Six quantum particles joined as a network of 7 bonds: bounds from springs

Six distinguishable particles of mass 1 move in the three-dimensional continuum at zero total momentum. They are bonded along 13, 16, 24, 25, 34, 45, 46, and H = Σpᵢ²/2mᵢ + Σ_bonds v(r), with ħ = 1. Bound the ground-state energy E for v = −1/r and v = r^(3/2).

Bounds are rounded outwards (lower ones down, upper ones up), and the constants in their formulas in the safe direction. Percentages come from the printed numbers.

If the kinetic energy is at least Σap², with each p conjugate to its bond, then E is at least the sum of the lowest levels e(a) of ap² + v. The naive split divides each particle's 1/2m equally among its bonds. Any springs kr²/2 on the bonds give a split that wastes nothing: if their ground state has ⟨r²⟩ = (3/2)D on a bond, then a = kD²/2 and p = Σₗ⟨rₗ·r⟩pₗ/⟨r²⟩ (optimized Hall–Post). In the tables D, a and e are rounded down in turn, and sums count each bond of a row. For k = 1 the normal modes' z = ω² solve (z − 2)(z − 3)²(z² − 6z + 4) = 0, and are 0.764, 2, 3, 3, 5.24, so Σω = ΣD ≈ 8.041.
bonds | naive a | D | a
13, 16 | 1/4 + 1/4 = 1/2 | 1.2044875 | 0.7253950
24, 45 | 1/4 + 1/8 = 3/8 | 1.0943357 | 0.5987853
25 | 1/4 + 1/4 = 1/2 | 1.1547005 | 0.6666666
34, 46 | 1/4 + 1/8 = 3/8 | 1.1441228 | 0.6545084

For v = −1/r, scaling gives e(a) = −0.25/a. The best springs obey k ∝ 1/D^(3/2), solved by iteration (0.05 s) and rounded.
bond | naive e | e at k = 1 | tuned k | D | a | e
13 (×2) | −0.5000 | −0.34464 | 0.68 | 1.4408 | 0.7058 | −0.35421
24 (×2) | −0.6667 | −0.41752 | 1 | 1.1116 | 0.6178 | −0.40467
25 | −0.5000 | −0.37501 | 0.9 | 1.1952 | 0.6428 | −0.38893
34 (×2) | −0.6667 | −0.38197 | 0.8 | 1.2882 | 0.6637 | −0.37668
Summing over bonds gives E ≥ −4.1668 (naive), −2.66327 (k = 1) and −2.66005 (tuned k). Parabolas α + 0.0464 kr²/2 that touch v lie above it, so envelope theory gives Σα + (3/2)Σω ≤ −3.5471 + 10.9796 × √0.0464, and E ≤ −1.1820. A Gaussian with variances sD has ⟨H⟩ ≤ 2.7449/s − 4.9787/√s, so E ≤ −2.2575 at s = 1.22. Write it as exp(−ρ²/4s). Any function of this hyperradius ρ sees at most −0.73198∇² − 18.299/ρ in 15 dimensions, the operator that reproduces those terms, so E ≤ −2.3339. A sum of 50 Gaussians reaches −2.5122 (11 s).
Thus −2.66005 ≤ E ≤ −2.5122. Relative to the best upper bound, the three splits fall short by 66%, 6.0% and 5.9%, and the envelope misses by 53%. Tuning the springs closes 2% of the gap left at k = 1.

For v = r^(3/2), scaling gives e(a) ≥ 2.70809 a^(3/7). The best springs obey k ∝ 1/D^(1/4), solved by iteration (0.04 s) and rounded.
bond | naive e | e at k = 1 | tuned k | D | a | e
13 (×2) | 2.012 | 2.359985 | 0.97 | 1.2209442 | 0.7229917 | 2.356631
24 (×2) | 1.778 | 2.173741 | 1 | 1.0956464 | 0.6002205 | 2.175972
25 | 2.012 | 2.276121 | 0.99 | 1.1585688 | 0.6644294 | 2.272844
34 (×2) | 1.778 | 2.258237 | 0.99 | 1.1515372 | 0.6563887 | 2.261015
Summing over bonds gives E ≥ 13.148 (naive), 15.860047 (k = 1) and 15.860080 (tuned k). Parabolas α + 1.38 kr²/2 that touch v lie above it, so envelope theory gives Σα + (3/2)Σω ≤ 2.339 + 11.981 × √1.38, and E ≤ 16.414. A Gaussian with variances sD has ⟨H⟩ ≤ 2.99511/s + 16.7811 s^(3/4), so E ≤ 15.8730 at s = 0.44. Functions of its hyperradius see at most −0.798696∇² + 2.22904 ρ^(3/2) in 15 dimensions, so E ≤ 15.8695. A sum of 50 Gaussians reaches 15.8638 (17 s).
Thus 15.860080 ≤ E ≤ 15.8638. Relative to the best upper bound, the three splits fall short by 17%, 0.024% and 0.023%, and the envelope misses by 3.5%. Tuning the springs closes under 1% of the gap left at k = 1.